Raising a lower bound a few operators at a time: 5 electrons in 6 orbitals of the radical C=C(C)[NH] with its C1–H5 and C1–H6 bonds stretched to 2.05 Å, with one electron added

The radical C₃H₆N (SMILES C=C(C)[NH], with its heavy atoms numbered from the left), with its C1–H5 and C1–H6 bonds stretched from 1.08 to 2.05 Å. Bond lengths in Å: C1–C2 1.39; C2–N 1.30. We keep 5 electrons in 6 delocalized ROHF/cc-pVDZ orbitals of the doublet, named by their main parts, and freeze the other 26. Filled in the mean field: 1 = π(C2–N), 2 = σ(H5–C1–H6). Half filled: 3 = p(C1) − p(N). Empty: 4 = σ*(C1–H6) + σ*(C1–H5), 5 = σ*(C1–H6) − σ*(C1–H5), 6 = π*(C1–C2–N).

Let a_p and b_p remove an up and a down electron from orbital p, and E_pq = a_p†a_q + b_p†b_q. Then H = Σ h_pq E_pq + ½ Σ (pq|rs) (E_pq E_rs − δ_qr E_ps) is defined by these rounded integrals, with h_pq = h_qp and (pq|rs) = (qp|rs) = (rs|pq). Any others are set to zero. That can drop small repulsion integrals, apart from their mean field, which we add to h. With that and the rounding, this H is only a model of the active space. Energies are in millihartree.
h11 = −1614, h22 = −1399, h33 = −1547, h44 = −1261, h55 = −1342, h66 = −1245, h13 = −84, h16 = 39, h24 = 29, h25 = 212, h36 = −12, h45 = 4
(11|11) = 468, (11|22) = 194, (11|33) = 320, (11|44) = 189, (11|55) = 246, (11|66) = 462, (22|22) = 343, (22|33) = 294, (22|44) = 354, (22|55) = 359, (22|66) = 214, (33|33) = 477, (33|44) = 309, (33|55) = 413, (33|66) = 352, (44|44) = 398, (44|55) = 374, (44|66) = 214, (55|55) = 475, (55|66) = 283, (66|66) = 502
(13|13) = 66, (15|15) = 2, (16|16) = 119, (23|23) = 8, (24|24) = 107, (25|25) = 98, (34|34) = 15, (35|35) = 18, (36|36) = 68, (45|45) = 88, (46|46) = 5, (56|56) = 4
(11|13) = −56, (11|16) = 4, (11|24) = −10, (11|25) = −50, (11|36) = −63, (11|45) = −2, (22|13) = 41, (22|16) = −8, (22|24) = −2, (22|25) = −5, (22|36) = 47, (22|45) = −3, (33|13) = 60, (33|16) = 3, (33|24) = −7, (33|25) = −112, (33|36) = 70, (33|45) = 3, (44|13) = 45, (44|16) = −5, (44|24) = 12, (44|25) = 6, (44|36) = 57, (44|45) = 8, (55|13) = 70, (55|16) = −14, (55|24) = −13, (55|25) = −90, (55|36) = 79, (55|45) = −6, (66|13) = −25, (66|16) = −41, (66|24) = −7, (66|25) = −64, (66|36) = −44, (66|45) = 2
(12|23) = 2, (12|35) = −3, (13|16) = −48, (13|24) = 3, (13|25) = −26, (13|36) = 58, (13|45) = 3, (14|34) = 3, (14|46) = 2, (15|23) = −3, (15|35) = 5, (15|56) = 2, (16|24) = −4, (16|25) = 5, (16|36) = −23, (16|45) = −3, (23|26) = 3, (23|35) = −11, (23|56) = −5, (24|25) = −2, (24|45) = 81, (25|36) = −30, (25|45) = −9, (26|35) = −4, (26|56) = −2, (34|46) = 8, (35|56) = 7, (36|45) = 2

Here we add one electron, and keep the same orbitals and geometry.

E₀ is the lowest energy of this finite-basis H for 6 electrons with total spin 0. ⟨H⟩ is linear in the moments γ_pq = ⟨E_pq⟩ and Γ(pq|rs) = ⟨E_pq E_rs⟩ − δ_qr γ_ps, the spin-free one- and two-electron reduced density matrices (RDMs). As H is real, we can take the state to be real, with γ_pq = γ_qp and Γ(pq|rs) = Γ(rs|pq) = Γ(qp|sr). Minimizing ⟨H⟩ over all values of the moments that meet a chosen set of necessary conditions is a semidefinite program, and gives a lower bound (the variational 2-RDM method, or bootstrap).

Our operators are the excitations E_pq, the triplet excitations M_pq = √6 b_p†a_q, the singlet pairs S_pq = b_q a_p + b_p a_q, the triplet pairs T_pq = √6 a_q a_p, the hole pairs S† and T†, and c_p = √2 a_p and c†. The square roots only clear fractions. Averaging a state over all directions of its spin leaves γ and Γ unchanged, so we always do so, for trial states too. Then γ and Γ determine the averages of our operators' products. Normal ordering gives
⟨E_pq†E_rs⟩ = δ_pr γ_qs + Γ(qp|rs)
⟨M_pq†M_rs⟩ = 3δ_pr γ_qs − Γ(qp|rs) − 2Γ(qs|rp)
⟨S_pq†S_rs⟩ = Γ(pr|qs) + Γ(ps|qr)
⟨T_pq†T_rs⟩ = Γ(pr|qs) − Γ(ps|qr)
For holes, add 2δ_pq w_rs + 2δ_rs w_pq − δ_ps w_rq − δ_rq w_ps to each Γ(pq|rs), where w = δ − γ.

The N-representability conditions that we impose are:
- Sum rules, two for the number of electrons and one for the total spin: Σ γ_pp = 6, Σ_r Γ(pq|rr) = 5γ_pq and Σ_r Γ(pr|rq) = −γ_pq.
- Box bounds: 0 ≤ γ_pp ≤ 2, 0 ≤ Γ(pp|qq) ≤ 4, and any other γ is within ±1 and Γ within ±2.
- ⟨A†A⟩ ≥ 0 for each single operator A above.
- The square O†O has ⟨O†O⟩ ≥ 0 for every real combination O of the operators in a chosen basis, so that their moment matrix ⟨A†B⟩ is positive semidefinite. It has a block for each type of operator, and the constant 1 counts as type E. Complete blocks give the P (S, T), Q (S†, T†) and G (E, M) conditions.

This H is small enough to diagonalize, so we do that first. To make a trial state, we take the main kets of the exact lowest state, and optimize and round their amplitudes. This trial state, which we don't normalize, gives an upper bound. In its kets, pq creates the singlet pair a_p†b_q† + a_q†b_p†, and pp creates a_p†b_p†.
ψ = 50|11 22 34⟩ − 11|11 24 35⟩ − 10|11 22 46⟩ − 8|11 34 55⟩ + 6|14 22 36⟩ − 6|22 34 66⟩ − 5|11 25 34⟩ − 3|11 26 45⟩ + 3|16 22 34⟩ + 2|11 23 44⟩ + 2|11 46 55⟩ − 2|22 33 46⟩ − |14 25 33⟩ − |15 24 36⟩ + |24 35 66⟩
Its energy is U ≈ −4880.524. The orbitals hold 1.95, 1.88, 0.96, 1.00, 0.12 and 0.09 electrons. By the gap we mean U minus the lower bound, and by a gain or loss a rise or fall of the lower bound. We also solve with complete blocks beforehand, and use that bound and E₀ to judge our progress and decide when to stop.

We start with these operators in the basis:
Complete blocks: S, T
The bound is then −5748.

At each step we look for single operators or small groups that would rule out the current minimizer, and shortlist them, mainly by cheap estimates that use ψ. We try each candidate by solving again, and keep the one that raises the bound most per operator. Those that we show or work through are picked afterwards: the winner, and a sample that favours large gains and violations. Choices are made before rounding, and ties or very near ties are broken arbitrarily. Gains, losses and computed bounds follow from the rounded gaps, so a very small gain or loss shows as zero. Moments, matrix entries, weights and other diagnostics are each rounded from unrounded values, so they can disagree in the last digits, or show as zero when small. Numbers are computed in floating point unless they are called proved. Proved bounds are rounded outwards, and the windows between them come from the printed numbers. By the minimizer we mean the optimal moments, taken near their analytic centre if they aren't unique.

The dual solution is a certificate: it writes ⟨H⟩ as the bound plus nonnegative terms, such as weighted squares. A term's slack is its value in ψ, so the slacks add up to the gap and show where the bound, or ψ, falls short. In a tight certificate, an operator's square can therefore have a large weight only if the operator nearly annihilates ψ. A certificate's split into squares isn't unique, so squares that we quote in different places can come from different splits. If a square averages to −v at the minimizer, forcing it up to zero should raise the bound by about kv²/2, where k is its stiffness. A new operator often gains more than that, since it allows other squares too. One extra solve gives the stiffness of every square: 1/k = gᵀ(∇²Φ)⁻¹g, where g is the gradient of that average with respect to the independent moments, and Φ = −μ Σ log det is the interior-point solver's barrier, summed over the blocks and scalar inequalities, at the central path's point with μ = gap/200.

Step 1. The gap is 867. We try 14 candidates, and show 8.
The off-diagonal moments that lower the minimizer's energy most, relative to ψ, are Γ(13|22) = −2 (0.07 in ψ; coefficient 82 in ⟨H⟩, counting every term with this moment), Γ(13|33) = −1.14 (0.01 in ψ; coefficient 120 in ⟨H⟩) and Γ(22|36) = −1.57 (−0.36 in ψ; coefficient 94 in ⟨H⟩).
add | lowest eigenvector of the enlarged matrix | eigenvalue −v | eigenvector's square in ψ | k | kv²/2 | gain
E13, E31 | 0.7 E31 + 0.7 E13 | −1.2 | 0.61 | 99 | 71 | 66
M11, M13 | 0.7 M11 + 0.7 M13 | −3.1 | 0.08 | 27 | 130 | 104
M11, M13, M33 | 0.7 M13 + 0.5 M11 − 0.5 M33 | −4.5 | 0.78 | 24 | 243 | 150
M12, M21 | 0.7 M21 + 0.7 M12 | −3.4 | 0.25 | 2.8 | 16 | 2
M12, M23, M32 | 0.6 M32 − 0.6 M23 − 0.5 M12 | −7.0 | 1.3 | 1.9 | 47 | 67
S11†, S13† | 0.7 S11† − 0.7 S13† | −2.9 | 0.06 | 130 | 547 | 234
S11†, S13†, S16† | 0.7 S13† − 0.7 S11† − 0.3 S16† | −3.4 | 0.05 | 130 | 751 | 341
S11†, S13†, S33† | 0.8 S11† − 0.5 S13† + 0.4 S33† | −3.6 | 0.13 | 83 | 538 | 302
We keep S11† and S13†. Since S11† puts an electron into the nearly full π(C2–N), it nearly annihilates ψ, and its square averages to only 0.056 there. The new certificate has S11† in the square of S13† − 0.71 S11†, with weight 71.

Step 2. The gap is 633. We try 16 candidates, and show 8.
Slack in each block or other part of the certificate, leaving out any that rounds to zero: box bounds 3, single operators 31, S 394, S† 6, T 199.
Terms with most slack, taking at most one from each block: the square of S34 + 0.56 S46 + 0.09 S35 + 0.06 S14 + … with weight 65 has 93; the square of T35 + 0.58 T23 + 0.43 T15 + 0.32 T26 + … with weight 52 has 70.
(a) The minimizer has Γ(11|36) = 0.61 (−0.38 in ψ; coefficient −126 in ⟨H⟩) and γ33 = 1.76 (0.96 in ψ). For A = S13† and B = S16†,
⟨A†A⟩ = 2 − γ11 − γ33 + Γ(11|33) + Γ(13|31) = 0.01
⟨A†B⟩ = −γ36 + Γ(11|36) + Γ(13|61) = 1.16, ⟨B†B⟩ = 2 − γ11 − γ66 + Γ(11|66) + Γ(16|61) = 0.40
So O = A − 0.8B has ⟨O†O⟩ = −1.6, against 0.04 in ψ.
Adding S16† would give the enlarged matrix the lowest eigenvalue −1.1, whose eigenvector's square has stiffness 100, which suggests a gain of 61. It gains 107.
(b) The minimizer has Γ(11|11) = 0.95 (1.93 in ψ), Γ(13|16) = 0.55 (0.01 in ψ; coefficient −96 in ⟨H⟩), γ33 = 1.76 (0.96 in ψ), γ11 = 1.47, γ66 = 0.56, Γ(33|66) = 0.81 and Γ(36|63) = −0.16. For O = S11† − 0.9 S36†,
⟨O†O⟩ = [4 − 4γ11 + 2Γ(11|11)] + 0.81[2 − γ33 − γ66 + Γ(33|66) + Γ(36|63)] − 3.6Γ(13|16) = 0.02 + 0.27 − 1.98 = −1.69, against 0.82 in ψ.
Adding S36† would give eigenvalue −1.1 and stiffness 110, so we expect 67. It gains 54.
(c) The minimizer has Γ(11|36) = 0.61 (−0.38 in ψ; coefficient −126 in ⟨H⟩), γ36 = −0.48 (−0.19 in ψ; coefficient −24 in ⟨H⟩), Γ(11|33) = 2.47, Γ(11|66) = 0.26, Γ(13|31) = −1.23, Γ(13|61) = 0.06 and Γ(16|61) = 0.17. For O = M16 + 0.9 M13,
⟨O†O⟩ = [3γ66 − 2Γ(11|66) − Γ(16|61)] + 0.81[3γ33 − 2Γ(11|33) − Γ(13|31)] + 1.8[3γ36 − 2Γ(11|36) − Γ(13|61)] = 0.99 + 1.27 − 4.90 = −2.64, against 0.14 in ψ.
Adding M13 and M16 would give eigenvalue −1.5 and stiffness 44, so we expect 50. They gain 47.
Gains from other candidates: E13, E25 and E31 → 67; M12, M21 and M23 → 17; S22† → 3; S33† → 68; T12†, T35† and T56† → 21.
We keep S16†, which puts a singlet pair into π(C2–N) and π*(C1–C2–N). Since S16† puts an electron into the nearly full π(C2–N), it nearly annihilates ψ, and its square averages to only 0.0027 there. The new certificate has S16† in the square of S13† − 0.98 S16† − 0.1 S11†, with weight 84.

Step 3. The gap is 526. We try 14 candidates, and show 7.
Off the diagonal, the energy is lowered most by Γ(22|36) = −1.74 (−0.36 in ψ; coefficient 94 in ⟨H⟩), Γ(25|33) = 0.50 (0.02 in ψ; coefficient −224 in ⟨H⟩), Γ(13|36) = −1.07 (−0.18 in ψ; coefficient 116 in ⟨H⟩) and Γ(33|36) = −0.57 (0.00 in ψ; coefficient 140 in ⟨H⟩).
The minimizer has γ33 = 1.63 (0.96 in ψ) and γ36 = −0.49 (−0.19 in ψ; coefficient −24 in ⟨H⟩). For A = T13† and B = T16†,
⟨A†A⟩ = 6 − 3γ11 − 3γ33 + Γ(11|33) − Γ(13|31) = 0.08
⟨A†B⟩ = −3γ36 + Γ(11|36) − Γ(13|61) = 1.69, ⟨B†B⟩ = 6 − 3γ11 − 3γ66 + Γ(11|66) − Γ(16|61) = 0
So O = A − B has ⟨O†O⟩ = −3.3, against 0.07 in ψ.
Adding T13† and T16† would give eigenvalue −1.6 and stiffness 42, so we expect 54. They gain 65.
Other candidates:
add | eigenvector | −v | in ψ | k | kv²/2 | gain
E13, E25, E31 | 0.6 E25 − 0.6 E13 − 0.5 E31 | −1.6 | 0.31 | 48 | 61 | 44
M13, M31 | 0.7 M31 − 0.7 M13 | −2.7 | 1.7 | 16 | 58 | 48
M13, M31, M63 | 0.7 M31 − 0.7 M13 − 0.2 M63 | −3.0 | 1.8 | 14 | 63 | 53
S22† | 0.7 S22† − 0.6 S11† − 0.3 S16† + 0.2 S13† | −2.6 | 0.07 | 3.3 | 11 | 4
S33† | 0.7 S33† + 0.7 S11† + 0.2 S16† + 0.08 S13† | −2.3 | 0.13 | 59 | 156 | 90
S66† | 0.7 S11† − 0.6 S16† − 0.3 S66† + 0.2 S13† | −0.20 | 0.51 | 220 | 4 | 10
We keep S33†, which puts a singlet pair into p(C1) − p(N). The new certificate has S33† in the square of S33† + 0.8 S16† + 0.72 S11† + 0.04 S13†, with weight 28, and its cross terms with S33† supply 90 of the coefficient 116 of Γ(13|63) in ⟨H⟩.

Step 4. The gap is 436. We try 15 candidates, and show 7.
Terms with most slack: the square of T35 + 0.63 T23 + 0.42 T26 + 0.39 T15 + … with weight 45 has 77; the square of S34 + 0.48 S46 + 0.3 S14 + 0.06 S35 + … with weight 40 has 64.
The minimizer has Γ(11|11) = 1.08 (1.93 in ψ) and Γ(13|16) = 0.31 (0.01 in ψ; coefficient −96 in ⟨H⟩). For A = S11†, B = S36† and C = S33†,
⟨A†A⟩ = 4 − 4γ11 + 2Γ(11|11) = 0.15
⟨A†B⟩ = 2Γ(13|16) = 0.61, ⟨B†B⟩ = 2 − γ33 − γ66 + Γ(33|66) + Γ(36|63) = 0.71
⟨A†C⟩ = 2Γ(13|13) = −0.28, ⟨B†C⟩ = −2γ36 + 2Γ(33|36) = 0.46, ⟨C†C⟩ = 4 − 4γ33 + 2Γ(33|33) = 0.50
So O = A − 0.8B + 0.6C has ⟨O†O⟩ = −1.0, against 0.38 in ψ.
Adding S36† would give eigenvalue −0.66 and stiffness 61, so we expect 13. It gains 19.
Other candidates:
add | eigenvector | −v | in ψ | k | kv²/2 | gain
E11, E22, E36 | 0.7 E36 + 0.6 E22 − 0.5 E11 | −0.92 | 0.091 | 140 | 59 | 42
E13, E25, E52 | 0.7 E25 − 0.6 E13 + 0.4 E52 | −1.7 | 0.18 | 40 | 58 | 24
M15, M23, M32 | 0.7 M23 − 0.6 M32 − 0.5 M15 | −3.2 | 0.90 | 2.0 | 10 | 5
S22† | 0.8 S22† + 0.5 S33† − 0.3 S11† − 0.2 S16† + … | −2.0 | 0.10 | 2.6 | 5 | 4
S25† | 0.8 S25† − 0.6 S33† − 0.07 S13† + 0.04 S11† + … | −0.56 | 0.058 | 22 | 3 | 4
T13†, T16† | 0.7 T16† − 0.7 T13† | −1.4 | 0.03 | 42 | 41 | 46
We keep T13† and T16†. The new certificate has T13† in the square of T16† − 0.68 T13†, with weight 35, and its cross terms with T13† supply −48 of the coefficient −126 of Γ(11|36) in ⟨H⟩.

Step 5. The gap is 390. We try 19 candidates, and show 5.
Off the diagonal, the energy is lowered most by Γ(25|25) = −1.07 (−0.28 in ψ; coefficient 98 in ⟨H⟩), Γ(13|22) = −0.87 (0.07 in ψ; coefficient 82 in ⟨H⟩), Γ(25|55) = 0.43 (0.00 in ψ; coefficient −180 in ⟨H⟩) and Γ(13|36) = −0.77 (−0.18 in ψ; coefficient 116 in ⟨H⟩).
Gains from some candidates: M15, M23 and M32 → 4; M22 and M25 → 8; S22† → 4; S36† → 12; T36† → 14.
A larger group can help where its members can't. So when progress is slow, we may also add many of a block's operators at once, and repeatedly drop those that the certificate needs least. Of the groups along the way that are small enough for one step (never over 14) and keep over 15% of the gain that the pruning starts with, we take the one that gains most per operator. Blocks that are hardly violated or lack fewer than four operators are left out. A dash means that the operators added gain too little to be worth pruning, or that pruning left no such group.
block | lowest eigenvalue if complete | missing operators | gain from all | group left by pruning | its gain | per operator
E | −3.4 | 37 | 339 | 1, E11, E13, E24, E25, E31, E33, E36, E42, E45, E52, E54, E55, E66 | 274 | 20
M | −5.4 | 36 | 131 | M12, M13, M15, M22, M25, M32, M35, M44, M52, M55, M62, M65 | 54 | 4.5
S† | −2.6 | 17 | 133 | S22†, S25†, S36†, S44†, S66† | 91 | 18
T† | −2.2 | 13 | 78 | T12†, T15†, T23†, T26†, T36†, T56† | 61 | 10
We keep the constant, E11, E13, E24, E25, E31, E33, E36, E42, E45, E52, E54, E55 and E66.

Step 6. The gap is 115.5. We try 23 candidates, and show 8.
Slack by part: single operators 4, E 29, S 61, S† 3, T 18, T† 1.
Terms with most slack: the square of S36 − 0.96 S66 − 0.48 S11 + 0.25 S13 + … with weight 56 has 30; the square of E25 − 0.92 E36 − 0.72 E33 − 0.69 E13 + … with weight 49 has 14.
(a) The minimizer has Γ(16|42) = 0.41 (0.00 in ψ; coefficient −8 in ⟨H⟩), Γ(16|24) = 0.57 (0.00 in ψ; coefficient −8 in ⟨H⟩), Γ(24|24) = −0.46 (0.00 in ψ; coefficient 107 in ⟨H⟩), γ22 = 1.80, γ44 = 0.61, γ66 = 0.25, Γ(16|61) = −0.12 and Γ(24|42) = −0.32. For O = E16 − 0.8 E24 − 0.5 E42,
⟨O†O⟩ = [γ66 + Γ(16|61)] + 0.64[γ44 + Γ(24|42)] + 0.25[γ22 + Γ(24|42)] − 1.6Γ(16|42) − Γ(16|24) + 0.8Γ(24|24) = 0.13 + 0.19 + 0.37 − 0.66 − 0.57 − 0.37 = −0.91, against 0.36 in ψ.
Adding E16 would give eigenvalue −0.67 and stiffness 52, so we expect 12. It gains 17.7.
(b) The minimizer has Γ(14|32) = −1.26 (0.00 in ψ; coefficient 0 in ⟨H⟩) and Γ(12|34) = 0.73 (0.00 in ψ; coefficient 0 in ⟨H⟩). For A = T13† and B = T24†,
⟨A†A⟩ = 6 − 3γ11 − 3γ33 + Γ(11|33) − Γ(13|31) = 0
⟨A†B⟩ = Γ(12|34) − Γ(14|32) = 1.98, ⟨B†B⟩ = 6 − 3γ22 − 3γ44 + Γ(22|44) − Γ(24|42) = 0
So O = A − B has ⟨O†O⟩ = −4.0, against 0.15 in ψ.
Adding T24† would give eigenvalue −2.0 and stiffness 0.46, so we expect 0.9. It gains 0.0.
(c) The minimizer has Γ(13|16) = 0.41 (0.01 in ψ; coefficient −96 in ⟨H⟩), γ11 = 1.89, γ33 = 1.33, Γ(11|11) = 1.81, Γ(33|66) = 0.21 and Γ(36|63) = 0.08. For O = S11† − 0.7 S36†,
⟨O†O⟩ = [4 − 4γ11 + 2Γ(11|11)] + 0.49[2 − γ33 − γ66 + Γ(33|66) + Γ(36|63)] − 2.8Γ(13|16) = 0.06 + 0.35 − 1.15 = −0.74, against 0.51 in ψ.
Adding S36† would give eigenvalue −0.61 and stiffness 82, so we expect 15. It gains 16.7.
Gains from other candidates: E16, E44 and E61 → 49.9; E22 → 11.9; M16 and M31 → 2.8; S22† → 1.4; S24† → 0.9.
We keep E16, which moves an electron from π*(C1–C2–N) to π(C2–N). The new certificate has E16 in the square of E36 − 0.84 E16 + 0.57 E31 + 0.43 E13 + …, with weight 44, and its cross terms with E16 supply −43 of the coefficient −96 of Γ(13|16) in ⟨H⟩.

Step 7. The gap is 97.8. We try 22 candidates, and show 11.
(a) The minimizer has Γ(13|44) = −0.80 (0.04 in ψ; coefficient 90 in ⟨H⟩). For A = E13, B = E44 and C = E11,
⟨A†A⟩ = γ33 + Γ(13|31) = 0.21
⟨A†B⟩ = Γ(13|44) = −0.80, ⟨B†B⟩ = γ44 + Γ(44|44) = 0.91
⟨A†C⟩ = γ13 + Γ(11|13) = 0.29, ⟨B†C⟩ = Γ(11|44) = 1.33, ⟨C†C⟩ = γ11 + Γ(11|11) = 3.71
So O = A + 0.8B − 0.3C has ⟨O†O⟩ = −1.0, against 0.12 in ψ.
Adding E44 would give eigenvalue −1.0 and stiffness 9.2, so we expect 4.6. It gains 14.9.
(b) The minimizer has Γ(16|16) = −0.53 (−0.21 in ψ; coefficient 119 in ⟨H⟩), Γ(13|16) = 0.22 (0.01 in ψ; coefficient −96 in ⟨H⟩), Γ(16|61) = −0.12 (−0.06 in ψ; coefficient 119 in ⟨H⟩), γ11 = 1.89, γ66 = 0.23, Γ(13|31) = −1.02 and Γ(13|61) = 0.33. For O = E16 − 0.3 E31 + 0.3 E61,
⟨O†O⟩ = [γ66 + Γ(16|61)] + 0.09[γ11 + Γ(13|31)] + 0.09[γ11 + Γ(16|61)] − 0.6Γ(13|16) + 0.6Γ(16|16) − 0.18Γ(13|61) = 0.110 + 0.078 + 0.159 − 0.132 − 0.318 − 0.059 = −0.162, against 0.12 in ψ.
Adding E61 would give eigenvalue −0.20 and stiffness 540, so we expect 11. It gains 15.0.
(c) The minimizer has Γ(13|22) = 1.11 (0.07 in ψ; coefficient 82 in ⟨H⟩), γ22 = 1.81, Γ(11|22) = 3.51, Γ(12|21) = −1.81, Γ(12|23) = −0.42, Γ(22|33) = 2.39 and Γ(23|32) = −1.08. For O = M12 + 0.7 M32,
⟨O†O⟩ = [3γ22 − 2Γ(11|22) − Γ(12|21)] + 0.49[3γ22 − 2Γ(22|33) − Γ(23|32)] − 1.4[Γ(12|23) + 2Γ(13|22)] = 0.22 + 0.85 − 2.52 = −1.45, against 1.4 in ψ.
Adding M12 and M32 would give eigenvalue −1.0 and stiffness 8.4, so we expect 4.2. They gain 3.8.
Gains from other candidates: E22 → 14.9; E22, E44 and E61 → 32.2; E63 → 5.9; M14 and M34 → 3.9; S22† → 1.5; S66† → 6.5; T24† → 0.0; T36† → 0.2.
We keep E61, which moves an electron from π(C2–N) to π*(C1–C2–N). To see why E16 and E61 go together, note that E16|22 34 66⟩ = E61|11 22 34⟩. These kets have amplitudes −6 and 50 in ψ, so they cancel in E16 + 0.12 E61. Its square averages to 0.0036 in ψ, against 0.028 for E16 alone. The new certificate has E61 in the square of E16 − 0.31 E36 − 0.28 E13 + 0.25 E61 + …, with weight 126, and its cross terms with E61 supply 64 of the coefficient 119 of Γ(16|16) in ⟨H⟩.

Step 8. The gap is 82.8. We try 21 candidates, and show 8.
Slack by part: single operators 5, E 32, S 34, S† 1, T 10, T† 1.
(a) The minimizer has γ66 = 0.21 (0.09 in ψ) and γ13 = 0.19 (0.04 in ψ; coefficient −168 in ⟨H⟩). For A = T16† and B = T36†,
⟨A†A⟩ = 6 − 3γ11 − 3γ66 + Γ(11|66) − Γ(16|61) = 0
⟨A†B⟩ = −3γ13 + Γ(13|66) − Γ(16|63) = −0.45, ⟨B†B⟩ = 6 − 3γ33 − 3γ66 + Γ(33|66) − Γ(36|63) = 1.81
So O = A + 0.2B has ⟨O†O⟩ = −0.11, against 0.13 in ψ.
Adding T36† would give eigenvalue −0.15 and stiffness 120, so we expect 1.4. It gains 2.1.
(b) The minimizer has Γ(12|32) = −0.66 (0.00 in ψ; coefficient 4 in ⟨H⟩), γ11 = 1.90, γ22 = 1.80, γ33 = 1.21, Γ(11|33) = 2.29, Γ(13|31) = −1.03 and Γ(22|22) = 1.72. For O = S13† + S22†,
⟨O†O⟩ = [2 − γ11 − γ33 + Γ(11|33) + Γ(13|31)] + [4 − 4γ22 + 2Γ(22|22)] + 4Γ(12|32) = 0.15 + 0.24 − 2.64 = −2.25, against 0.13 in ψ.
Adding S22† would give eigenvalue −1.7 and stiffness 0.87, so we expect 1.3. It gains 1.5.
Gains from other candidates: E22 → 17.2; E22 and E44 → 17.2; E44 → 17.2; M14 and M34 → 4.1; S36† → 2.5; T24† → 0.0.
We keep E22, which counts the electrons in σ(H5–C1–H6).

Step 9. The gap is 65.6. We try 18 candidates, and show 10.
Terms with most slack: the square of E36 − 0.8 E16 + 0.51 E13 + 0.55 + … with weight 91 has 15; the square of S55 + 0.86 S44 − 0.78 S25 + 0.49 S22 + … with weight 18 has 7.
(a) The minimizer has Γ(12|62) = 0.30 (0.00 in ψ; coefficient 0 in ⟨H⟩), γ11 = 1.90, γ22 = 1.79, γ66 = 0.21, Γ(11|66) = 0.24, Γ(16|61) = −0.10 and Γ(22|22) = 1.67. For O = S16† − 0.9 S22†,
⟨O†O⟩ = [2 − γ11 − γ66 + Γ(11|66) + Γ(16|61)] + 0.81[4 − 4γ22 + 2Γ(22|22)] − 3.6Γ(12|62) = 0.03 + 0.15 − 1.08 = −0.90, against 0.077 in ψ.
Adding S22† would give eigenvalue −0.67 and stiffness 2.1, so we expect 0.5. It gains 0.5.
(b) The minimizer has γ66 = 0.21 (0.09 in ψ) and γ13 = 0.18 (0.04 in ψ; coefficient −168 in ⟨H⟩). For A = T16† and B = T36†,
⟨A†A⟩ = 6 − 3γ11 − 3γ66 + Γ(11|66) − Γ(16|61) = 0
⟨A†B⟩ = −3γ13 + Γ(13|66) − Γ(16|63) = −0.44, ⟨B†B⟩ = 6 − 3γ33 − 3γ66 + Γ(33|66) − Γ(36|63) = 1.36
So O = A + 0.3B has ⟨O†O⟩ = −0.14, against 0.26 in ψ.
Adding T36† would give eigenvalue −0.17 and stiffness 110, so we expect 1.6. It gains 2.8.
(c) The minimizer has Γ(13|36) = −0.37 (−0.18 in ψ; coefficient 116 in ⟨H⟩) and Γ(13|31) = −1.18 (−0.92 in ψ; coefficient 66 in ⟨H⟩). For A = E13, B = E36, C = E31 and D = E63,
⟨A†A⟩ = γ33 + Γ(13|31) = 0.173
⟨A†B⟩ = Γ(13|63) = −0.016, ⟨B†B⟩ = γ66 + Γ(36|63) = 0.260
⟨A†C⟩ = Γ(13|13) = −0.028, ⟨B†C⟩ = γ16 + Γ(13|36) = −0.318, ⟨C†C⟩ = γ11 + Γ(13|31) = 0.725
⟨A†D⟩ = Γ(13|36) = −0.368, ⟨B†D⟩ = Γ(36|36) = −0.236, ⟨C†D⟩ = Γ(13|63) = −0.016, ⟨D†D⟩ = γ33 + Γ(36|63) = 1.40
So O = A + B + 0.5C + 0.4D has ⟨O†O⟩ = −0.029, against 0.23 in ψ.
Adding E63 would give eigenvalue −0.090 and stiffness 570, so we expect 2.3. It gains 6.1.
Gains from other candidates: E14, E21 and E34 → 1.9; M13, M25 and M44 → 2.3; M13 and M44 → 1.8; S24† → 0.1; S36† → 2.5; S55† → 0.2; T25† → 0.1.
We keep E63, which moves an electron from p(C1) − p(N) to π*(C1–C2–N).

Step 10. The gap is 59.5. We try 18 candidates, and show 7.
add | eigenvector | −v | in ψ | k | kv²/2 | gain
M13, M25, M44 | 0.8 M13 − 0.5 M44 + 0.5 M25 | −1.1 | 0.44 | 5.8 | 3.5 | 2.7
S22† | 0.7 S22† − 0.6 S33† − 0.3 S16† + 0.2 S13† + … | −1.0 | 0.12 | 0.73 | 0.4 | 0.6
S25† | 0.7 S33† − 0.6 S25† + 0.3 S13† − 0.09 S11† + … | −0.38 | 0.056 | 33 | 2.4 | 1.2
S36† | 0.6 S33† − 0.5 S13† + 0.4 S11† − 0.4 S36† + … | −0.14 | 0.048 | 120 | 1.2 | 2.5
S66† | 0.8 S11† + 0.5 S33† + 0.2 S66† − 0.05 S13† | −0.14 | 0.12 | 160 | 1.6 | 2.5
T24† | 0.7 T24† + 0.7 T13† − 0.1 T16† | −0.55 | 0.074 | 0.21 | <0.1 | 0.0
T36† | 0.8 T16† + 0.5 T13† + 0.3 T36† | −0.17 | 0.23 | 140 | 2.0 | 2.7
We keep T36†, which puts a triplet pair into p(C1) − p(N) and π*(C1–C2–N).

Step 11. The gap is 56.8. We try 17 candidates.
As a check, we then solve for each operator not yet in block S†, with these gains: S12† → 0.0; S14† → 0.0; S15† → 0.0; S22† → 0.4; S23† → 0.0; S24† → 0.1; S25† → 0.6; S26† → 0.0; S34† → 0.0; S35† → 0.0; S36† → 2.1; S44† → 0.0; S45† → 0.0; S46† → 0.0; S55† → 0.1; S56† → 0.0; S66† → 1.7.
The same check in block T† gives only gains that round to zero.
The best of these is also the best of our candidates. We keep S36†, which puts a singlet pair into p(C1) − p(N) and π*(C1–C2–N).

Step 12. The gap is 54.7. We try 16 candidates, and show 10.
(a) The minimizer has Γ(12|34) = −0.67 (0.00 in ψ; coefficient 0 in ⟨H⟩) and Γ(12|14) = −0.41 (0.00 in ψ; coefficient 0 in ⟨H⟩). For A = M14, B = M23 and C = M21,
⟨A†A⟩ = 3γ44 − 2Γ(11|44) − Γ(14|41) = 0.01
⟨A†B⟩ = −2Γ(12|34) − Γ(14|32) = 1.30, ⟨B†B⟩ = 3γ33 − 2Γ(22|33) − Γ(23|32) = 0.17
⟨A†C⟩ = −3Γ(12|14) = 1.22, ⟨B†C⟩ = 3γ13 − Γ(12|23) − 2Γ(13|22) = −0.49, ⟨C†C⟩ = 3γ11 − 2Γ(11|22) − Γ(12|21) = 0.47
So O = A − 0.8B − 0.7C has ⟨O†O⟩ = −4.0, against 0.29 in ψ.
Adding M14, M21 and M23 would give eigenvalue −1.9 and stiffness 0.18, so we expect 0.3. They gain 0.2.
(b) The minimizer has Γ(14|43) = −0.78 (−0.03 in ψ; coefficient 6 in ⟨H⟩), Γ(11|33) = 2.45 (1.87 in ψ), γ33 = 1.28, γ44 = 0.71, Γ(13|31) = −1.14, Γ(13|44) = 0.14 and Γ(44|44) = 0.11. For O = M13 − 0.6 M44,
⟨O†O⟩ = [3γ33 − 2Γ(11|33) − Γ(13|31)] + 0.36[3γ44 − 3Γ(44|44)] + 1.2[Γ(13|44) + 2Γ(14|43)] = 0.08 + 0.65 − 1.70 = −0.97, against 1.1 in ψ.
Adding M13 and M44 would give eigenvalue −0.72 and stiffness 5.5, so we expect 1.4. They gain 1.3.
(c) The minimizer has Γ(12|12) = −0.33 (0.00 in ψ; coefficient 0 in ⟨H⟩), γ11 = 1.91, γ22 = 1.81, Γ(11|11) = 1.86 and Γ(22|22) = 1.69. For O = S11† + S22†,
⟨O†O⟩ = [4 − 4γ11 + 2Γ(11|11)] + [4 − 4γ22 + 2Γ(22|22)] + 4Γ(12|12) = 0.08 + 0.14 − 1.32 = −1.10, against 0.15 in ψ.
Adding S22† would give eigenvalue −0.89 and stiffness 0.24, so we expect 0.1. It gains 0.3. The new minimizer satisfies this square mainly by moving Γ(12|12) from −0.33 to 0.00.
Gains from other candidates: E14 and E34 → 1.2; E21 and E23 → 1.0; M13 and M22 → 1.0; S24† → 0.1; S25† → 0.7; S66† → 7.9; T25† → 0.0.
We keep S66†, which puts a singlet pair into π*(C1–C2–N). Note that S11†|22 34 66⟩ = S66†|11 22 34⟩. These kets have amplitudes −6 and 50 in ψ, so they cancel in S11† + 0.12 S66†. Its square averages to 0.0075 in ψ, against 0.056 for S11† alone. The new certificate has S66† in the square of S11† − 0.65 S13† − 0.39 S36† + 0.25 S66† + …, with weight 51, and its cross terms with S66† supply 51 of the coefficient 119 of Γ(16|16) in ⟨H⟩.

With 27 operators added, the bound is −4927.3 and the gap is 46.8. We stop here to keep the program small.

To judge what completing one block would gain, we can add up kv²/2 over the negative eigenvectors that it would have at the last minimizer:
block | lowest eigenvalue | Σ kv²/2 | gain
E | −1.6 | 1.0 | 6.5
M | −2.4 | 4.1 | 12.5
S† | −1.2 | 1.4 | 13.8
T† | −1.2 | 1.2 | 2.6
Completing every block, which gives all of P, Q and G, would leave a gap of 26.37. Adding the T1 and T2 conditions as well, ⟨O†O + OO†⟩ ≥ 0 for every cubic O, would leave 4.16.

To see which of the first 11 choices still matter, we take each out of the final basis in turn:
operators | gain when added | loss if removed now
S11†, S13† | 234 | 9.6
S16† | 107 | 3.4
S33† | 90 | 4.8
T13†, T16† | 46 | 1.6
1, E11, E13, E24, E25, E31, E33, E36, E42, E45, E52, E54, E55, E66 | 274 | 311
E16 | 17.7 | 2.6
E61 | 15.0 | 3.4
E22 | 17.2 | 17.9
E63 | 6.1 | 3.6
T36† | 2.7 | 1.2
S36† | 2.1 | 8.3

The sum-of-squares certificate for the conditions that we chose, rounded to rational numbers and verified in exact arithmetic, proves E₀ ≥ −4927.3. These are some of its main squares:
weight | operator | slack
141 | E66 + 0.83 E11 − 0.6 E36 − 2.17 + … | 3.1
118 | E24 + 0.64 E45 + 0.35 E54 + 0.35 E42 + … | 2.8
76 | E25 − 0.77 E36 − 0.75 E33 − 0.36 E13 + … | 7.0
73 | E16 − 0.31 E36 + 0.21 E61 + 0.19 + … | 1.7
48 | S11† − 0.51 S13† − 0.35 S36† + 0.25 S66† + … | 2.5
37 | S55 − 0.7 S25 + 0.32 S22 + 0.23 S44 + … | 3.6
Note that E24|11 24 35⟩ = 2 E54|11 22 34⟩ and E24|11 25 34⟩ = −E54|11 22 34⟩. In ψ, |11 24 35⟩, |11 25 34⟩ and |11 22 34⟩ have amplitudes −11, −5 and 50, so they cancel in E24 + 0.34 E54. Its square averages to 0.0052 in ψ, against 0.13 for E24 alone.

With the trial state, we have proved −4927.3 ≤ E₀ ≤ −4880.5, a window of 46.8. Our earlier diagonalization gave E₀ ≈ −4884.2, so the lower bound is off by 43.1 and the upper by 3.7.